Whole electrons as constraints: oxaziridine (CH₃NO) as the N–H3 bond stretches, (6e, 6o)

The model geometry is C1, with these bond lengths in Å: C–N 1.41; C–O 1.38; N–O 1.42; C–H1 1.09; C–H2 1.09; N–H3 1.02. Angles: H1–C–N 120°, H2–C–N 116°, H3–N–C 113°. Dihedrals: O–C–N–H3 98°, H1–C–N–O −106°, H2–C–N–O 107°. From there N–H3 is set to r = 1.02, 2, 2.5 and 3.3 Å, the pieces moving rigidly. At each point H is the Coulomb Hamiltonian of 6 electrons in the 6 active orbitals of a singlet CASSCF/def2-SVP solution, with 9 inner orbitals kept full. This finite model is defined by its integrals in double precision, and its lower bounds say nothing about the continuum.

The active orbitals are rotated to diagonalize their Löwdin population on one side of the bond, A (C, N, O, H1 and H2), assigned to A if that exceeds ½, and made natural within each side. At 3.3 Å, A has orbitals 1, 2, 3, 4 and 5 of these:
1: σ(C–H2); H2 1s 42%, C 2p 40%
2: σ(C–N); N 2p 54%, C 2p 38%
3: N 2p
4: σ*(C–N); C 2p 40%, N 2p 34%
5: σ*(C–H2); H2 1s 52%, C 2p 29%
6: H3 1s

E(r) is H's lowest singlet eigenvalue, in millihartree (mEh) from −168.741 hartree, and the stretching energy is E(3.3 Å) − E(1.02 Å). Do the density-matrix lower bounds share out fractions of an electron, and what does it buy to forbid that?

Energy bounds are rounded outwards (lower ones down, upper ones up). The gaps and percentages that follow come from the printed numbers.

⟨H⟩ is linear in the one- and two-electron density matrices (the moments), so its minimum under conditions that every state obeys is a lower bound, here certified in interval arithmetic. The minimizing moments are called the optimum. With annihilators a, occupations n = a†a and their total N, ⟨B†B⟩ ≥ 0 for any linear combination B of monomials aa (D), a†a† (Q) or a†a (G). For aaa (T1) or a†aa (T2), the three-electron terms cancel in ⟨B†B + BB†⟩ ≥ 0. The moments are spin-invariant, and obey the sum rules ⟨X(N − 6)⟩ = ⟨XS_z⟩ = 0 for X = 1 or a†a.

A count K, meaning a sum of occupations with integer coefficients, has integer eigenvalues, so ⟨(K − j)(K − j − 1)⟩ ≥ 0 for every whole j. This cut is linear in the moments. It says that if ⟨K⟩ has the fractional part f, then K's variance is at least f(1 − f), where G only asks for 0.

Full CI gives a numerically exact trial state Ψ, and a stretching energy of 127.544 mEh. Each lower bound below is followed by its gap to the trial energy, as a share of that. N_A counts the active electrons on A, and is listed by its mean and variance (rounded and uncertified).
r | E ≤ | N_A in Ψ | E ≥ by DQG | its N_A | E ≥ by DQG+T1+T2 | its N_A
1.02 Å | −0.208 | 5.159, 0.397 | −3.29 (2.4%) | 5.159, 0.394 | −0.280 (0.056%) | 5.159, 0.397
2 Å | 110.918 | 5.012, 0.106 | 106.09 (3.8%) | 5.010, 0.106 | 110.808 (0.086%) | 5.012, 0.107
2.5 Å | 124.074 | 4.997, 0.026 | 119.51 (3.6%) | 4.996, 0.027 | 123.988 (0.067%) | 4.997, 0.026
3.3 Å | 127.336 | 4.999, 0.002 | 123.03 (3.4%) | 4.999, 0.003 | 127.270 (0.052%) | 4.999, 0.002
At 3.3 Å neither optimum clearly breaks the cut for N_A, but other counts can still be too sharp.

At 3.3 Å, Ψ has the leading weights |221001⟩ 0.974, |201201⟩ 0.012, |021021⟩ 0.0071, |211101⟩ 0.0018 (digits are occupations), and the mean occupations 1.98, 1.97, 1.00, 0.03, 0.02, 1.00. The DQG optimum has 1.98, 1.97, 1.00, 0.03, 0.02, 1.00. A search over coefficients 0 and ±1 now adds, at first one at a time, cuts that are violated by over 0.001 (n with no arrow counts both spins). Each line describes the optimum under the cuts above it, only the first few are shown, and a sum marked ≈ was taken before rounding. From DQG, each line's cut is the best of up to six tried.

From DQG, where E ≥ 123.03:
K = n₃ + n₆ − n₄↑ has the mean 1.9844 and the variance 0.0129, below 0.9844×0.0156 = 0.0154 (in Ψ, 1.9859 and 0.0144). Imposing ⟨(K − 1)(K − 2)⟩ ≥ 0 gives E ≥ 123.08, with 1.2% of the gap closed.

At 2 Å, the orbitals are 1 [σ(C–H2)], 2 [σ(C–N)], 3 [N 2p], 4 [σ*(C–N)], 5 [σ*(C–H2)] and 6 [H3 1s], with the first 5 on A. Ψ has the leading weights |221001⟩ 0.872, |222000⟩ 0.058, |220002⟩ 0.045, |201201⟩ 0.010, and the mean occupations 1.98, 1.97, 1.01, 0.03, 0.02, 0.99. The DQG optimum has 1.98, 1.97, 1.01, 0.03, 0.02, 0.99.

From DQG, where E ≥ 106.09:
K = n₂↑ + n₃ + n₆ has the mean 2.9841 and the variance 0.0132, below 0.9841×0.0159 = 0.0156 (in Ψ, 2.9860 and 0.0146). Imposing ⟨(K − 2)(K − 3)⟩ ≥ 0 gives E ≥ 106.13, with 0.8% of the gap closed.

The lower bounds after up to 10 such cuts each, with the share of each gap that the cut for N_A alone closes, and that all of them close (– if the search found none violated by over 0.001 at the start, or there was no gap):
r | DQG and cuts | N_A alone | all cuts | DQG+T1+T2 and cuts | N_A alone | all cuts
1.02 Å | −3.29 (2.4%) | – | – | −0.280 (0.056%) | – | –
2 Å | 106.13 (3.8%) | – | 0.8% | 110.808 (0.086%) | – | –
2.5 Å | 119.57 (3.5%) | – | 1.3% | 123.988 (0.067%) | – | –
3.3 Å | 123.08 (3.3%) | – | 1.2% | 127.270 (0.052%) | – | –

At 3.3 Å, DQG with cuts (1.4 s, the whole search included) is still looser than DQG+T1+T2 without (1.8 s). In this orbital space the stretching energy is at least 123.03 − (−0.208) = 123.238 mEh by DQG, and at least 127.270 − (−0.208) = 127.478 by DQG+T1+T2.